A spin-1 Coulomb problem with spin–orbit coupling along one axis, in a Zeeman field

In effective atomic units, H = ½p² + 1.5S_yp_z − 0.05S_z − 1/r, with spin-1 matrices S. Enclose E, the lowest level with L_z = m = 0 and even parity under z → −z combined with 2S_z² − 1, in the 3D continuum.

Bounds, including intermediate ones, are rounded outwards (lower ones down, upper ones up). Gaps and percentages come from the printed numbers.

Without the attraction, H₀ has the lowest band ½p² − √((1.5p_z)² + 0.05²). At its minimum the spin makes an angle with the field whose cosine is 1/45, and the energy is E₀ = −1.5²/2 − 0.05²/4.5 ≈ −1.12556.

Absorbing the coupling into a matrix gauge field costs at most 2.25/2, so the diamagnetic inequality gives E ≥ −0.5 − 1.125 − 0.05 = −1.675. Giving 0.195p² to the attraction puts its lowest level in this sector, n = 1, at −0.5/0.39. Then the band of H₀ − 0.195p² starts at −1.5²/1.22 − 0.61·0.05²/4.5 ≥ −1.8447. Together, E ≥ −3.1268. From above, the trial function e^(−λr) with nℓ, spin = 1s, +1 has ⟨H⟩ = 0.5λ² − λ − 0.05, and λ = 1 gives E ≤ −0.55.

To prove E ≥ ε, show that H − ε has no negative eigenvalue. For a share t of the kinetic energy, write H − ε = [t(p² + λ²)/2 − 1/r] + W. The bracket is diagonal in the Sturmians, which are Coulomb functions with the common exponent λ and ⟨1/r⟩ = 1. Its entries are tλn − 1, with n = radial nodes + ℓ + 1, so only the first few are negative. If W ≥ 0, then W ≥ WP(PWP)⁻¹PW for any projector P (Aronszajn), and with P on a few Sturmians that leaves a finite matrix.

Now P takes all Sturmians with n ≤ N. The upper bound is Rayleigh–Ritz's in the same shells, with its own λ, and both are checked in interval arithmetic.
N | functions | λ | t | lower | upper | gap/binding | seconds, given λ
1 | 2 | 2.1 | 0.3 | −2.27 | −0.5 | 3.5 | 0.01
2 | 5 | 2 | 0.24 | −1.97 | −1.18 | 1.6 | 0.009
3 | 10 | 2 | 0.19 | −1.80 | −1.45 | 0.70 | 0.009
5 | 24 | 2 | 0.16 | −1.660 | −1.598 | 0.12 | 0.01
7 | 44 | 2 | 0.15 | −1.6304 | −1.6216 | 0.018 | 0.01
10 | 85 | 2 | 0.15 | −1.62597 | −1.62558 | 7.8e-4 | 0.02
14 | 161 | 2 | 0.15 | −1.6257896 | −1.6257846 | 1.0e-5 | 0.03
20 | 320 | 2 | 0.15 | −1.6257874443 | −1.6257874386 | 1.1e-8 | 0.1
With E₀ = −1013/900, the binding energy obeys 0.5002318830 ≤ E₀ − E ≤ 0.5002318888, and relative gaps use its lower end. The earlier lower bounds fall short of the best upper one by 9.8% (diamagnetic inequality) and 300% (shared kinetic energy).

Keeping only the lowest angular momenta, at N = 10 and the same λ, with t searched afresh:
max ℓ | its weight in ψ at N = 20 (uncertified) | lower | upper
0 | 0.3084 | −2.26 | −0.5
1 | 0.3464 | −1.95 | −1.22
2 | 0.1970 | −1.78 | −1.48
3 | 0.0898 | −1.696 | −1.573
4 | 0.0366 | −1.653 | −1.606

The best Ritz function's moments (uncertified), with the first trial's in brackets, are ⟨1/r⟩ ≈ 1.00 (1.00), ⟨r⟩ ≈ 1.50 (1.50), ⟨S_yp_z⟩ ≈ −1.50 (0) and ⟨S_z⟩ ≈ 0.0315 (1.00).

Other levels, bounded the same way:
sector | level | lower | upper | level − E ≥ | ≤
m = 0, odd parity | 1 | −1.62550 | −1.62548 | 0.00028 | 0.00031
m = 1, even parity | 1 | −1.25073 | −1.25047 | 0.37505 | 0.37532
m = 1, odd parity | 1 | −1.25073 | −1.25047 | 0.37505 | 0.37532

Varying the Zeeman field:
Zeeman field | E₀ | binding at least | at most
0 | −1.125 | 0.49999 | 0.50001
0.025 | −1.125 | 0.50005 | 0.50007
0.05 | −1013/900 | 0.50023 | 0.50024
0.1 | −2029/1800 | 0.50092 | 0.50093
0.2 | −2041/1800 | 0.50371 | 0.50372